Contact forces on a line: energy bounds for AAB, AAC and AABC with masses 1 : 3 : 1

Particles on a continuous line, at zero total momentum, have H = Σpᵢ²/2mᵢ − Σgᵢⱼ δ(xᵢ − xⱼ), with ħ = 1, masses m_A = 1, m_B = 3 and m_C = 1, and couplings g_AA = 3, g_AB = 2, g_AC = 2 and g_BC = 1. Like particles are bosons. Bound the bottom E of the spectrum of AAB, AAC and AABC, and test its stability.

Bounds given as decimals are rounded outwards (lower ones down, upper ones up), and decimal values of ε down. Percentages come from the printed numbers.

Pairs. If the kinetic energy is shared out as Σaᵢⱼpᵢⱼ², with pᵢⱼ conjugate to xᵢ − xⱼ, each attractive pair contributes at least −g²/4a. With μ the reduced mass, the naive a = 1/[2μ(N − 1)], for N particles, drops the pairs' overall motion, and Hall and Post's a = (mᵢ + mⱼ)/(2μΣm) does not. Their optimized version also mixes spectators' momenta into each pᵢⱼ (particles are numbered alphabetically). Percentages are gaps to the best upper bound, relative to its size.
For AAB, the attractive pairs AA and AB get a = (1/2, 1/3) and E ≥ −9/2 + 2 × (−3) = −21/2 (49%), or a = (2/5, 8/15) and E ≥ −45/8 + 2 × (−15/8) = −75/8 (33%). With p₁₂ = (p₁ − p₂)/2 and p₁₃ = (p₁ − p₃)/2 − (1/10)p₂, the shares can be a = (0.69387, 0.42517), rounded down, and E ≥ −7.947 (13%).
For AAC, the attractive pairs AA and AC get a = (1/2, 1/2) and E ≥ −9/2 + 2 × (−2) = −17/2 (53%), or a = (2/3, 2/3) and E ≥ −27/8 + 2 × (−3/2) = −51/8 (15%). With p₁₂ = (p₁ − p₂)/2 and p₁₃ = (p₁ − p₃)/2 + (1/10)p₂, the shares can be a = (0.8125, 0.5859), rounded down, and E ≥ −6.183 (12%).
For AABC, the attractive pairs AA, AB, AC and BC get a = (1/3, 2/9, 1/3, 2/9) and E ≥ −27/4 + 2 × (−9/2) + 2 × (−3) − 9/8 = −183/8 (84%), or a = (1/3, 4/9, 1/3, 4/9) and E ≥ −27/4 + 2 × (−9/4) + 2 × (−3) − 9/16 = −285/16 (43%). With p₁₂ = (p₁ − p₂)/2, p₁₃ = (p₁ − p₃)/2 − (3/32)(p₂ + p₄), p₁₄ = (p₁ − p₄)/2 + (5/48)(p₂ + p₃) and p₃₄ = (p₃ − p₄)/2 + (4/21)(p₁ + p₂), the shares can be a = (0.6009, 0.3646, 0.4530, 0.2155), rounded down, and E ≥ −14.81 (19%).

Orderings. Cut space into the orderings of the particles, and split each contact's g into shares y and y′ for the two orderings that meet there. In one ordering, give the particles numbers u that step up by y from left to right. Completing the squares |∂ᵢΨ + 2mᵢuᵢΨ|², with Σmu shifted to 0, absorbs those shares and leaves the energy ε = −2[Σmu² − (Σmu)²/Σm], so E ≥ min ε. One choice is y = g/2. Another is Barta's, 2mᵢuᵢ = −∂ᵢ ln ψ for ψ = exp(−Σκᵢⱼ|xᵢ − xⱼ|) with κ = μg, and then ε is ψ's local energy. Mirror images are counted together.
For AAB, κ = 3/2 (AA) and 3/2 (AB).
ordering | ε for y = g/2 | 2mu from ψ | its ε
AAB | −48/5 | −3, 0, 3 | −6
ABA | −4 | −3, 0, 3 | −9
Halving is limited by AAB, where u = (0, 3/2, 5/2) and E ≥ −2[21 − 9²/5] = −48/5 (36%). Barta's choice is limited by ABA, and gives E ≥ −9 (28%).
For AAC, κ = 3/2 (AA) and 1 (AC).
ordering | ε for y = g/2 | 2mu from ψ | its ε
AAC | −19/3 | −5/2, 1/2, 2 | −21/4
ACA | −4 | −5/2, 0, 5/2 | −25/4
Halving is limited by AAC, where u = (0, 3/2, 5/2) and E ≥ −2[17/2 − 4²/3] = −19/3 (14%). Barta's choice is limited by ACA, and gives E ≥ −25/4 (13%).
For AABC, κ = 3/2 (AA), 3/2 (AB), 1 (AC) and 3/4 (BC).
ordering | ε for y = g/2 | 2mu from ψ | its ε
AABC | −12 | −4, −1, 9/4, 11/4 | −105/8
AACB | −44/3 | −4, −1, 5/4, 15/4 | −93/8
ABAC | −32/3 | −4, −3/4, 2, 11/4 | −111/8
ABCA | −20/3 | −4, −3/4, 3/4, 4 | −131/8
ACAB | −16 | −4, −3/4, 1, 15/4 | −89/8
BAAC | −68/3 | −15/4, −1, 2, 11/4 | −69/8
Halving is limited by BAAC, where u = (0, 1, 5/2, 7/2) and E ≥ −2[39/2 − 7²/6] = −68/3 (82%). Barta's choice is limited by ABCA, and gives E ≥ −131/8 (32%).

Best shares. Maximizing min ε, with y + y′ ≥ g at each contact, is a convex problem, whose solution is rounded here. The last column compares its multipliers with the orderings' probabilities in the best one-term trial state, each rounded so that they add up to 1. For AAB:
ordering | y | ε | probability
AAB | 1.5, 0.67 | −7.090 | 0.610 / 0.652
ABA | 1.33, 1.33 | −7.076 | 0.390 / 0.348
So E ≥ −7.090, and with six decimals in y, E ≥ −7.084 (0.61%, 0.05 s).
For AAC:
ordering | y | ε | probability
AAC | 1.5, 0.822 | −5.545 | 0.692 / 0.704
ACA | 1.178, 1.178 | −5.551 | 0.308 / 0.296
So E ≥ −5.551, and with six decimals in y, E ≥ −5.5468 (0.099%, 0.01 s).
For AABC:
ordering | y | ε | probability
AABC | 1.5, 0.88, 0.88 | −12.54 | 0.205 / 0.196
AACB | 1.5, 1.12, 0.12 | −12.52 | 0.128 / 0.135
ABAC | 1.56, 1.12, 0.56 | −12.51 | 0.212 / 0.199
ABCA | 1.54, 0.5, 1.44 | −12.51 | 0.174 / 0.152
ACAB | 1.44, 0.88, 0.46 | −12.48 | 0.128 / 0.138
BAAC | 0.44, 1.5, 0.56 | −12.48 | 0.153 / 0.180
So E ≥ −12.54, and with six decimals in y, E ≥ −12.506 (0.65%, 0.03 s).

Upper bounds. The state exp(−Σ c × gap between neighbours) is continuous if each rate c depends only on the two groups that the gap separates, and an ordering then has weight Π1/c, as does its mirror image.
For AAB, ψ has c = 3 (A|AB) and 3 (B|AA), and the weighted mean of its ε gives E ≤ −7. Rates (3, 3.2) give −7.026, and a sum of six such terms gives −7.041 (0.2 s).
For AAC, ψ has c = 5/2 (A|AC) and 2 (C|AA), and the weighted mean of its ε gives E ≤ −155/28. Rates (2.5, 2.1) give −5.5387, and a sum of six such terms gives −5.5413 (0.1 s).
For AABC, ψ has c = 4 (A|ABC), 15/4 (B|AAC), 11/4 (C|AAB), 5 (AA|BC) and 19/4 (AB|AC), and the weighted mean of its ε gives E ≤ −12.28. Rates (3.8, 4.2, 2.9, 5, 4.9) give −12.378, and a sum of six such terms gives −12.425 (1.8 s).

Result. The same method bounds the fragments, whose energies are the break-up thresholds. For AAB, −7.084 ≤ E ≤ −7.041. The thresholds obey E(AA) ≥ −9/4 and E(AB) ≥ −3/2, so AAB is stable by at least 4.7. For AAC, −5.5468 ≤ E ≤ −5.5413. The thresholds obey E(AA) ≥ −9/4 and E(AC) ≥ −1, so AAC is stable by at least 3.2. For AABC, −12.506 ≤ E ≤ −12.425. The thresholds obey E(AAB) ≥ −7.084, E(AAC) ≥ −5.547, E(ABC) ≥ −3.756 and E(BC) + E(AA) ≥ −2.625, and the rest are no lower than the last, so AABC is stable by at least 5.3.